Proving Temple's hypothesis for ¹A′, ³A′ and ³A″ in He₂H³⁺ (isosceles triangle with apex angle 120°, R = 2.5 bohr)

Two electrons move in the continuum around fixed nuclei: He(1) and H are each a distance R from He(2), at an angle of 120°, where R = 2.5. In atomic units Ĥ = h₁ + h₂ + 1/r₁₂, with h = −∇²/2 − 2/r_He(1) − 2/r_He(2) − 1/r_H. Energies omit the nuclear repulsion, 2/2.5 + 4/2.5 + 2/4.33 ≈ 2.862. The point group is Cs, with He(1) at (1.80, 0, 0), He(2) at (−0.62, −0.60, 0) and H at (−2.36, 1.20, 0). In each of the sectors ¹A′ (totally symmetric), ³A′ and ³A″ (transforming like z), the levels are E₀ ≤ E₁ ≤ …, with each multiplet counted once. How much repulsion must a bound on E₁ keep for Temple's inequality to bound E₀?

Bounds are rounded outwards (lower ones and ρ down, upper ones up). Gaps and widths come from the printed numbers, and the gaps are rounded up.

For a normalized ψ of K symmetrized correlated Gaussians, λ = ⟨Ĥ⟩ is an upper bound and r = (Ĥ − λ)ψ is the residual. If λ < ρ ≤ E₁, then (Ĥ − E₀)(Ĥ − ρ) ≥ 0, which gives Temple's E₀ ≥ λ − ‖r‖²/(ρ − λ). Even with half its kinetic energy, h is certified to stay above −6. So with T the electrons' kinetic energy and any s > 0, Ĥ + c ≥ (T + s)/2 for c = 12 + s/2. Dividing the product by Ĥ + c discounts the residual's short wavelengths, and gives the weighted bound E₀ ≥ λ − μ(ρ + c)/(ρ − λ) for a certified μ ≥ 2⟨r|(T + s)⁻¹|r⟩. Both norms are rounded up far enough to cover the rounding of λ.

The states of h below −0.616 are counted by the eigenvalues above 1 of its Birman–Schwinger kernel. Expanding that in 1950 Sturmians, with a bound on the rest, shows that eigenvalue number 28 is at most 0.987, so there are only 27: 18×a′ + 9×a″. Gaussian orbitals |i⟩ approximate those, and 7×a′ + 2×a″ more, marked °, allow for correlation. Bounds on their residuals prove h ≥ Σ eᵢ|i⟩⟨i| − 0.616(1 − P), where P projects on all 36. These are the main ones used below, with their radius about the centre of charge, their mean inverse distance from each kind of centre (which shows where they sit) and their e:

orbital | √⟨r²⟩ | ⟨1/r_He(1)⟩ | ⟨1/r_He(2)⟩ | ⟨1/r_H⟩ | e
1a′ | 1.29 | 0.65 | 1.71 | 0.37 | −3.2539
2a′ | 1.85 | 1.76 | 0.72 | 0.27 | −3.0109
3a′ | 2.44 | 0.30 | 0.55 | 0.93 | −1.8022
1a″ | 2.14 | 0.46 | 0.56 | 0.32 | −1.5840
4a′ | 2.0 | 0.60 | 0.62 | 0.39 | −1.5683
5a′ | 2.5 | 0.54 | 0.58 | 0.35 | −1.4685
2a″ | 2.8 | 0.48 | 0.43 | 0.32 | −1.2164
7a′ | 3.4 | 0.51 | 0.38 | 0.24 | −1.1734
8a′ | 3.0 | 0.34 | 0.47 | 0.45 | −1.0880
3a″ | 3.2 | 0.31 | 0.38 | 0.33 | −1.0285
4a″ | 4.1 | 0.28 | 0.34 | 0.26 | −0.8906
23a′° | 3.1 | 0.62 | 1.22 | 0.32 | −0.2919

Without repulsion a configuration has its bare energy, the sum of its e. A state with an electron outside P is only known to lie above −3.2539 − 0.616 = −3.8699, a ceiling on every bound from these orbitals. Bazley's projection restores part of the repulsion: by Cauchy–Schwarz, 1/r₁₂ is at least the operator that is (Q r₁₂ Q)⁻¹ on a set Q of configurations and 0 elsewhere, so that replacement lowers every level. A bound is set either by an eigenvalue of the matrix inside Q or by something left outside. Q starts from the lowest two configurations. Each later step adds the lowest one outside if that holds the bound down, and otherwise the one that gains most at that step. The first few give a certificate: with their bare energies D on a diagonal and a rounded matrix M ≥ Q r₁₂ Q, completing squares in D + M⁻¹ − x leaves as many negative ones as there are eigenvalues below x. That is done with the exact M⁻¹ and shown rounded, without terms under 0.0005, and rounding M and x can leave it a little below the table's row for the same configurations. The conclusions use each table's last row, and not these short certificates. Each table also shows how far below λ the two bounds on E₀ fall with that ρ, rounded up.

¹A′ has 25·26/2 (a′⊗a′) + 11·12/2 (a″⊗a″) = 391 configurations. With K = 256 (49 s), λ = −5.8732569, ‖r‖² = 0.108, s = 2, c = 13 and μ = 4.41×10⁻⁶.

added to Q | its bare energy | ρ set by | ρ | ρ − λ | Temple gap | weighted gap
nothing |  | 1a′ 2a′ | −6.265 | −0.3917431 | no bound | no bound
(1a′)² | −3.2539 − 3.2539 = −6.5078 | (2a′)² | −6.022 | −0.1487431 | no bound | no bound
1a′ 2a′ | −3.2539 − 3.0109 = −6.2648 | Q's matrix | −5.917 | −0.0437431 | no bound | no bound
(2a′)² | −3.0109 − 3.0109 = −6.0218 | Q's matrix | −5.469 | 0.4042569 | 0.268 | 0.0000822
1a′ 5a′ | −3.2539 − 1.4685 = −4.7224 | Q's matrix | −5.458 | 0.4152569 | 0.261 | 0.0000801
1a′ 7a′ | −3.2539 − 1.1734 = −4.4273 | Q's matrix | −5.452 | 0.4212569 | 0.257 | 0.0000791
1a′ 23a′° | −3.2539 − 0.2919 = −3.5458 | Q's matrix | −5.448 | 0.4252569 | 0.254 | 0.0000784
all 391 |  | Q's matrix | −5.356 | 0.5172569 | 0.209 | 0.0000652

In this order it takes three configurations to lift ρ above λ. For the first three, with x = −5.47:

rows of M | rows of M⁻¹, to four decimals | diagonal of D + M⁻¹ − x
1.472  −0.501  0.428 | 0.7853  0.1796  −0.1541 | −0.2525
−0.501  1.725  −0.543 | 0.1796  0.6927  0.1933 | −0.1021
0.428  −0.543  1.548 | −0.1541  0.1933  0.7564 | 0.2046

The quadratic form is about −0.253(v₁ − 0.711v₂ + 0.610v₃)² + 0.299(v₃ + 0.280v₂)² + 0.0021v₂². Outside Q nothing is below 1a′ 3a′ at −5.0561, so E₁ ≥ −5.47, against the table's −5.469.

³A′ has 25·24/2 (a′⊗a′) + 11·10/2 (a″⊗a″) = 355 configurations. With K = 256 (50 s), λ = −5.8291171, ‖r‖² = 0.0911, s = 2, c = 13 and μ = 1.99×10⁻⁶.

added to Q | its bare energy | ρ set by | ρ | ρ − λ | Temple gap | weighted gap
nothing |  | 1a′ 3a′ | −5.057 | 0.7721171 | 0.118 | 0.0000205
1a′ 2a′ | −3.2539 − 3.0109 = −6.2648 | 1a′ 3a′ | −5.057 | 0.7721171 | 0.118 | 0.0000205
1a′ 3a′ | −3.2539 − 1.8022 = −5.0561 | 1a′ 4a′ | −4.823 | 1.0061171 | 0.0906 | 0.0000162
1a′ 4a′ | −3.2539 − 1.5683 = −4.8222 | 2a′ 3a′ | −4.814 | 1.0151171 | 0.0898 | 0.0000161
2a′ 3a′ | −3.0109 − 1.8022 = −4.8131 | 1a′ 5a′ | −4.723 | 1.1061171 | 0.0824 | 0.0000149
1a′ 5a′ | −3.2539 − 1.4685 = −4.7224 | Q's matrix | −4.686 | 1.1431171 | 0.0797 | 0.0000145
1a′ 8a′ | −3.2539 − 1.0880 = −4.3419 | Q's matrix | −4.682 | 1.1471171 | 0.0795 | 0.0000145
all 355 |  | Q's matrix | −4.667 | 1.1621171 | 0.0784 | 0.0000143

Dropping the repulsion already gives ρ > λ. For the first three, with x = −4.68:

rows of M | rows of M⁻¹, to four decimals | diagonal of D + M⁻¹ − x
2.59  −0.04  −0.08 | 0.3866  0.0062  0.0137 | −1.1982
−0.04  2.65  −0.08 | 0.0062  0.3779  0.0134 | 0.0018
−0.08  −0.08  2.30 | 0.0137  0.0134  0.4357 | 0.2935

The quadratic form is about −1.198(v₁ − 0.005v₂ − 0.011v₃)² + 0.294(v₃ + 0.046v₂)² + 0.0012v₂². Outside Q nothing is below 2a′ 3a′ at −4.8131, so E₁ ≥ −4.8131.

³A″ has 25·11 (a′⊗a″) = 275 configurations. With K = 256 (80 s), λ = −4.37647, ‖r‖² = 0.0996, s = 2, c = 13 and μ = 3.10×10⁻⁵.

added to Q | its bare energy | ρ set by | ρ | ρ − λ | Temple gap | weighted gap
nothing |  | 2a′ 1a″ | −4.595 | −0.21853 | no bound | no bound
1a′ 1a″ | −3.2539 − 1.5840 = −4.8379 | 1a′ 2a″ | −4.471 | −0.09453 | no bound | no bound
2a′ 1a″ | −3.0109 − 1.5840 = −4.5949 | Q's matrix | −4.420 | −0.04353 | no bound | no bound
1a′ 2a″ | −3.2539 − 1.2164 = −4.4703 | 1a′ 3a″ | −4.283 | 0.09347 | 1.07 | 0.00290
1a′ 3a″ | −3.2539 − 1.0285 = −4.2824 | 2a′ 2a″ | −4.228 | 0.14847 | 0.671 | 0.00184
2a′ 2a″ | −3.0109 − 1.2164 = −4.2273 | Q's matrix | −4.220 | 0.15647 | 0.637 | 0.00174
2a′ 4a″ | −3.0109 − 0.8906 = −3.9015 | Q's matrix | −4.215 | 0.16147 | 0.617 | 0.00169
all 275 |  | Q's matrix | −4.203 | 0.17347 | 0.575 | 0.00158

In this order it takes three configurations to lift ρ above λ. For the first three, with x = −4.221:

rows of M | rows of M⁻¹, to four decimals | diagonal of D + M⁻¹ − x
2.39  −0.13  −0.18 | 0.4219  0.0247  0.0290 | −0.1950
−0.13  2.59  −0.31 | 0.0247  0.3926  0.0438 | 0.0187
−0.18  −0.31  2.88 | 0.0290  0.0438  0.3538 | 0.1045

The quadratic form is about −0.195(v₁ − 0.126v₂ − 0.149v₃)² + 0.109(v₃ + 0.436v₂)² + 0.0011v₂². Outside Q nothing is below 1a′ 3a″ at −4.2824, so E₁ ≥ −4.2824.

Below, E₀ is enclosed by λ and the smallest gap. Separate Ritz calculations bound E₁ from above. The width of E₀'s enclosure is given relative to the ionization energy (the ion's ground energy, from a separate trial function, less this level's upper bound: −3.243 + 5.873 = 2.630 for ¹A′, −3.243 + 5.829 = 2.586 for ³A′, −3.243 + 4.376 = 1.133 for ³A″).

sector | leading configurations of E₀ → E₁ (uncertified) | E₀ | width | E₁ | E₁ − E₀
¹A′ | (1a′)² (50%) → 1a′ 2a′ (45%) | [−5.8733221, −5.8732569] | 0.0025% | [−5.356, −5.258] | [0.517, 0.616]
³A′ | 1a′ 2a′ (over 99%) → 1a′ 3a′ (84%) | [−5.8291314, −5.8291171] | 0.00055% | [−4.667, −4.649] | [1.162, 1.181]
³A″ | 1a′ 1a″ (93%) → 2a′ 1a″ (77%) | [−4.37805, −4.37647] | 0.14% | [−4.203, −4.181] | [0.173, 0.198]

The second Ritz value of ψ's Gaussians, −4.623 in ³A′ and −4.178 in ³A″, is above E₁ and would be a false ρ. The lowest triplet is ³A′, as the same methods give ³A″ ≥ −4.37805.